Two qubits with YY coupling, and one mode with rotating-wave coupling

With Pauli matrices X, Y, Z and an untruncated oscillator a, in units of a's quantum,
H = 0.25(Z₁ + Z₂) + 0.5Y₁Y₂ + a†a + [(0.6X₂ − 0.6iY₂)a† + h.c.].
Bound the ground energy E from below, by sums of squares and by constraints on the ground state's moments.

Bounds are rounded outwards (lower ones down, upper ones up). Gaps and percentages come from the printed numbers.

H is real and commutes with Z₁Z₂(−1)^(a†a). A Ritz state with up to 4 quanta gives E ≤ −1.16358599, which is S ≈ 0.456 below the uncoupled level at −0.7071. Dropping the square A†A with A = 0.6X₂ − 0.6iY₂ + a leaves −0.72 + 0.25Z₁ − 0.47Z₂ + 0.5Y₁Y₂, so E ≥ −1.5966, a gap of 0.95 S.

Any other squares A†A may be dropped too, if what remains acts on the qubits alone. Letting A combine a, a† and qubit operators of the same symmetry gives −1.2819, closing 73% of that gap. Further terms in A, the best pair first, with the runners-up in brackets:
Z₂a and Z₂a†: −1.1660, 99% closed (in their place, the pair with Z₁Z₂a would reach about −1.1782 and that with X₁X₂a −1.2248).
iY₁X₂a and iY₁X₂a†: −1.163616, 99.99% closed (in their place, the pair with Y₁Y₂a would reach about −1.163616 and that with X₁X₂a −1.164024).

Pruned and rounded, such a certificate is H = R + Σ Qᵢⱼvᵢ†vⱼ, with Q positive semidefinite and given by its lower triangle:
v = (iY₁, X₂, iY₂, iY₁Z₂, a, a†, Z₂a, Z₂a†),
Q = [0.043; 0.067, 0.313; 0.067, −0.019, 0.313; 0.042, 0.067, 0.067, 0.043; 0.045, 0.203, −0.203, 0.045, 0.434; 0.045, 0.097, 0.097, 0.045, 0, 0.066; 0.045, −0.203, 0.203, 0.045, −0.065, 0, 0.434; 0.045, 0.097, 0.097, 0.045, 0, 0.065, 0, 0.066].
Expanding reproduces H's terms with oscillators, here up to adjoints:
X₂a: 0.203 + 0.097 + 0.203 + 0.097 = 0.6
iY₂a: 0.203 + 0.097 + 0.203 + 0.097 = 0.6
a†a: 0.434 + 0.066 + 0.434 + 0.066 = 1
iY₁a: −0.045 + 0.045 − 0.045 + 0.045 = 0
iY₁Z₂a: −0.045 + 0.045 − 0.045 + 0.045 = 0
Z₂a†a: −2·0.065 + 2·0.065 = 0
What remains is R = −0.844 + 0.25Z₁ − 0.002Z₂ + 0.232Y₁Y₂, whose lowest eigenvalue gives E ≥ −1.187. This short version closes 95% of the first gap.

Allowing every A that is linear in the oscillator is the same as minimizing ⟨H⟩ over moments of degree 2 with all ⟨A†A⟩ ≥ 0, and gives −1.16358602. An eigenstate also has ⟨[H, O]⟩ = 0.
A ground state has ⟨O†[H, O]⟩ ≥ 0 as well, since O cannot lower its energy. One case limits the fourth moment:
O = a²: ⟨1.2X₂a†²a − 1.2iY₂a†²a + 2a†²a²⟩ ≤ 0.

With O running over the products whose commutator fits the degree, and ⟨Oᵢ†[H, Oⱼ]⟩ a positive matrix, these constraints leave the bound at −1.16358602, a gap of 6.6e-8 S, both at degree 2 (27 moments, 50 ms) and at degree 4 (65 moments, 0.1 s). The solver's residuals are bounded with the ground state's ‖aᵏψ‖ ≤ 1.2ᵏ, which follows from taking those powers for O. Maximizing ⟨H⟩ under all the constraints gives E ≤ −1.1635857 with no trial state.

With ⟨H⟩ held below the Ritz bound, the squares and commutators of degree 4, with the limits on fourth moments, enclose these moments of the equal mixture of ground states:
moment | optimum with squares of degree 2 (uncertified) | proved
⟨Z₁⟩ | −0.730 | [−0.7296, −0.7295]
⟨Z₂⟩ | 0.121 | [0.1209, 0.1210]
⟨Y₁Y₂⟩ | −0.655 | [−0.6553, −0.6552]
⟨X₂a⟩ | −0.371 | [−0.3708, −0.3707]
⟨iY₂a⟩ | −0.516 | [−0.5158, −0.5157]
⟨a²⟩ | −0.087 | [−0.0871, −0.0870]
⟨a†a⟩ | 0.380 | [0.3799, 0.3800]